Exactly solvable pieces for the SU(3) Heisenberg model on a four-coordinated hexagonal net, J = (1/3, 1, 3/4)

SU(3) spins, each with three colours, sit on an infinite four-coordinated hexagonal net. Its 3D cell has twelve sites (A1 to A12), and A9(0,0,1) is A9 shifted by (0,0,1) cells. Each cell's 24 bonds form three symmetry classes:
class 1, J₁ = 1/3: A1–A9(0,0,1), A2–A10, A3–A6, A4–A5, A7–A12, A8–A11 (making dimers)
class 2, J₂ = 1: A1–A2, A1–A11(0,0,1), A2–A3, A3–A4, A4–A12, A5–A6, A5–A7, A6–A10, A7–A8, A8–A9, A9–A10(0,0,−1), A11–A12 (making chains)
class 3, J₃ = 3/4: A1–A5(0,−1,0), A2–A7(1,0,0), A3–A8(1,1,0), A4–A9(0,1,0), A6–A11(1,1,1), A10–A12(1,0,1) (making dimers)
H = Σ J Pᵢⱼ counts each bond once, and Pᵢⱼ swaps two sites' colours. Bound the ground-state energy per site, e.

Decimal bounds are rounded outwards (lower ones down, upper ones up). Gaps and percentages come from the printed numbers.

Let pₖ be the mean of ⟨P⟩ over class k. The classes have 1/2, 1 and 1/2 bonds per site, so e = (1/6)p₁ + p₂ + (3/8)p₃. An operator inequality on a small piece, averaged over its symmetry copies, constrains p₁, p₂ and p₃ in any state. Minimizing e under such constraints gives a lower bound. A piece's sites are numbered as listed. The sum C of all swaps within a set equals Σ (column − row) over the boxes of its Young diagram, which has at most three rows, and subsets' diagrams combine by the Littlewood–Richardson rule. Diagrams are given by row lengths, in the order of the C terms.

Single bonds allow −1 ≤ p₁, p₂, p₃ ≤ 1, so e ≥ −37/24, with the optimum p = (−1, −1, −1).

Stars.
(a) On the three-arm star {A1, A2, A5(0,−1,0), A11(0,0,1)}, P₁₂+P₁₃+P₁₄ = C(1…4) − C(2…4) has minimum −2, at [2,1,1] [2,1] (C = −2, 0), and next −1, at [3,1] [3] (C = 2, 3). Its bonds 1–2, 1–4 (class 2) and 1–3 (class 3) give 2p₂ + p₃ ≥ −2, which the last optimum's −3 violates.
(b) The three-arm star {A1, A2, A9(0,0,1), A11(0,0,1)} has the levels of (a). Its bonds 1–3 (class 1) and 1–2, 1–4 (class 2) give p₁ + 2p₂ ≥ −2, which the last optimum's −3 violates.
(c) On the four-arm star {A1, A2, A5(0,−1,0), A9(0,0,1), A11(0,0,1)}, P₁₂+P₁₃+P₁₄+P₁₅ = C(1…5) − C(2…5) has minimum −2, at [2,2,1] [2,2] (C = −2, 0) and [3,1,1] [3,1] (C = 0, 2), and next −1, at [4,1] [4] (C = 5, 6). Its bonds 1–4 (class 1), 1–2, 1–5 (class 2) and 1–3 (class 3) give p₁ + 2p₂ + p₃ ≥ −2, which the last optimum's −4 violates.
By (a), (b) and (c), e = (1/3)(2p₂ + p₃) + (1/8)(p₁ + 2p₂) + (1/24)(p₁ + 2p₂ + p₃) ≥ −2/3 − 1/4 − 1/12 = −1, now at p = (0, −1, 0).

Complete multipartite pieces.
(d) On the square {A1, A10, A2, A9(0,0,1)} (opposite corners first), P₁₃+P₁₄+P₂₃+P₂₄ = C(1…4) − C(3,4) − C(1,2) has minimum −2, at [2,1,1] [2] [1,1] (C = −2, 1, −1) and [2,2] [2] [2] (C = 0, 1, 1), up to swapping like groups of sites, and next 0, for example at [2,1,1] [1,1] [1,1] (C = −2, −1, −1). Its bonds 1–4, 2–3 (class 1) and 1–3, 2–4 (class 2) give 2p₁ + 2p₂ ≥ −2, which the last optimum's −2 just meets.
They gain nothing, as p = (0, −1, 0) still satisfies the one inequality kept for these pieces.

Trial states give upper bounds.
A group of n sites, antisymmetrized in n colours, has P = −1 inside. Between groups of n and m sites with s colours in common, ⟨P⟩ = s/(nm).
Colour {A1, A11(0,0,1)} with 1,2, {A2, A3} with 2,3, {A4, A12} with 1,3, {A5, A6} with 2,3, {A7, A8} with 1,3 and {A9, A10(0,0,−1)} with 1,2, and repeat in every cell. Then p₁ = (3 × 1/4 + 3 × 1/2)/6 = 3/8, p₂ = (6 × (−1) + 6 × 1/4)/12 = −3/8 and p₃ = 1/4, so e ≤ −7/32 = −0.21875.
Colour {A1, A2, A11(0,0,1)} with 1,2,3, {A3, A4, A12} with 1,2,3, {A5, A6, A10} with 1,2,3 and {A7, A8, A9} with 1,2,3, and repeat in every cell. Then p₁ = 1/3, p₂ = (8 × (−1) + 4 × 1/3)/12 = −5/9 and p₃ = 1/3, so e ≤ −3/8 = −0.375.
Random colours have e = 37/72, and the second state gains 8/9 on that.

Each row keeps the pieces above it, except in the last column. Gaps run from the exact fractions above to the −3/8 of the second state, relative to that gain.
pieces added | inequalities kept for these pieces (the strongest for each left side) | e ≥ | gap | e ≥ from these and single bonds
single bonds | 6 | −1.5417 | 131% | −1.5417
stars | 8 | −1.0000 | 70% | −1.0000
complete multipartite pieces | 1 | −1.0000 | 70% | −1.3750
The last column also rests on:
  for complete multipartite pieces, e = (5/6)p₂ + (3/8)p₃ + (1/12)(2p₁ + 2p₂) ≥ −5/6 − 3/8 − 1/6 = −11/8
Of the inequalities kept in all rows together, five aren't printed above, as no bound in the table needs them.

So −1.0000 ≤ e ≤ −0.3750. The second state leaves slack 11/9 in (a), 11/9 in (b) and 14/9 in (c). Multiplied by 1/3, 1/8 and 1/24, that is 65.2%, 24.4% and 10.4% of the gap of 5/8. With e ≤ −3/8, the inequalities above force p₂ ≤ 0.167.

With unweighted pieces alone, the bound depends on the number of colours as follows:
colours | inequalities that decide | e ≥
2 | 2p₂ + p₃ ≥ −1 (three-arm star); p₁ + 2p₂ ≥ −1 (three-arm star); p₁ + 2p₂ + p₃ ≥ −1 (four-arm star) | −1/2
3 | 2p₂ + p₃ ≥ −2 (three-arm star); p₁ + 2p₂ ≥ −2 (three-arm star); p₁ + 2p₂ + p₃ ≥ −2 (four-arm star) | −1
4 | p₂ ≥ −1 (bond); p₃ ≥ −1 (bond); p₁ + 2p₂ + p₃ ≥ −3 (four-arm star) | −11/8
5, 6 or 8 | p₁ ≥ −1 (bond); p₂ ≥ −1 (bond); p₃ ≥ −1 (bond) | −37/24